The ground-state spin of Fe₆ as a singly bridged pair of triangles

All 6 sites are Fe³⁺ (s = 5/2). H = Σ J Sᵢ·Sⱼ over 7 bonds (model values, cm⁻¹):
J = 40 on 1–2, 1–3, 2–3, 4–5, 4–6, 5–6
J = 20 on 3–4
Without diagonalizing, which total spin from 0 to 15 has the least energy E(S)? M is the total Sᶻ.

Bounds are rounded outwards (lower ones down, upper ones up) unless marked “about”. Differences and the percentage come from the printed bounds.

Lieb–Mattis fails on the loop 1–2–3–1, with its 3 antiferromagnetic bonds. A best collinear state turns 2, 4 down and frustrates 1–3, 5–6, for an energy −1625 + 2×500 = −625 and |M| = 5. Others tie with it at |M| = 0.

S(A) sums the spins on the sites A, and a ⊗ b → c gives the sizes of two spins and of their sum. In a coupled state Sᵢ acts as gᵢS(A) (projection theorem), with g = 1 at first. Joining A to B adds the energy K times the product S(A)·S(B), where K = Σ J gᵢgⱼ over the bonds between them:
  S₅ with S₆, 5/2 ⊗ 5/2 → 2: product (6 − 8.75 − 8.75)/2 = −5.75, K = 40, energy −230; g scales by 1/2 and 1/2.
  S₁ with S₂, 5/2 ⊗ 5/2 → 2: product (6 − 8.75 − 8.75)/2 = −5.75, K = 40, energy −230; g scales by 1/2 and 1/2.
  S₃ with S(5,6), 5/2 ⊗ 2 → 9/2: product (24.75 − 8.75 − 6)/2 = 5, K = 0, energy 0; g scales by (8.75 + 5)/24.75 = 5/9 and 4/9.
  S(1,2) with S(3,5,6), 2 ⊗ 9/2 → 5/2: product (8.75 − 6 − 24.75)/2 = −11, K = 2×40×(1/2)×(5/9) = 200/9, energy −2200/9; g scales by (6 − 11)/8.75 = −4/7 and 11/7.
  S(1,2,3,5,6) with S₄, 5/2 ⊗ 5/2 → 0: product (0 − 8.75 − 8.75)/2 = −8.75, K = 20×(55/63) + 2×40×(22/63) = 2860/63, energy −3575/9.
So min E ≤ −2×230 − 2200/9 − 3575/9 = −3305/3, with S = 0. A matrix-product state certifies E(0) ≤ −1128.5. Any sector with a lower bound above that is out.

Split H − 60M into solvable pieces, whose minima add up to a lower bound. M′ is a piece's own M:
  20 S₃·S₄ is least at 5/2 ⊗ 5/2 → 0: 20×(−8.75) = −175
  20 S(1,2,3)² − 60M′ is least at spin 1/2: 20×0.75 − 60×(1/2) = −15; likewise S(4,5,6)²
The pieces' fields total 60 on every site. Subtract the squares' s(s+1) terms, 1050. The sum is −175 − 2×15 − 1050 = −1255, so at M = S, E(S) ≥ −1255 + 60S. That reaches −1128.5 at S ≈ 2.11, and excludes S ≥ 3.

A moment bound minimizes ⟨H⟩ requiring only ⟨O†O⟩ ≥ 0 for spin polynomials O of a given degree (at degree 3, scalars and vectors on connected sites), and that S² acts as S(S+1) in the moments used. Optimality adds two facts about a sector's lowest state: ⟨[H, Sᵢ·Sⱼ×Sₖ]⟩ = 0, and ⟨[O, [H, O]]⟩ ≥ 0 for O = Σ c Sᵢ·Sⱼ. Certified bounds on E(S) (costs are for S = 0), with a dash where one wasn't run:
S | multiplets | degree 1 (5 moments, <0.1 s) ≥ | degree 2 (33, <0.1 s) ≥ | + optimality (33, 0.2 s) ≥ | + degree 3 (83, 0.2 s) ≥ | trial ≤
0 | 111 | −1225.1 | −1135.6 | −1135.5 | −1133.0 | −1128.5
1 | 315 | −1205.1 | −1115.5 | −1115.2 | −1111.4 | −1109.6
2 | 475 | −1165.1 | −1073.6 | – | – | –
The spins not listed are already excluded.

Degree 1 removes none; degree 2 removes S = 1 and 2. E(0) is enclosed to 4.5 cm⁻¹ (0.40% of 1128.5). So the ground state has S = 0. The lowest level of another spin lies between −1111.4 + 1128.5 = 17.1 and −1109.6 + 1133 = 23.4 cm⁻¹ higher. In H − hM, no higher spin crosses before h = 17.1 cm⁻¹, about 18 T at g = 2 (0.9337 cm⁻¹ per tesla).

Uncertified, symmetrized ⟨Sᵢ·Sⱼ⟩ at S = 0 in the last relaxation (trial state in brackets), for one bond of each symmetry class: −4.97 (−5.75) on 1–2, −3.84 (−3.39) on 1–3, −6.07 (−6.34) on 3–4.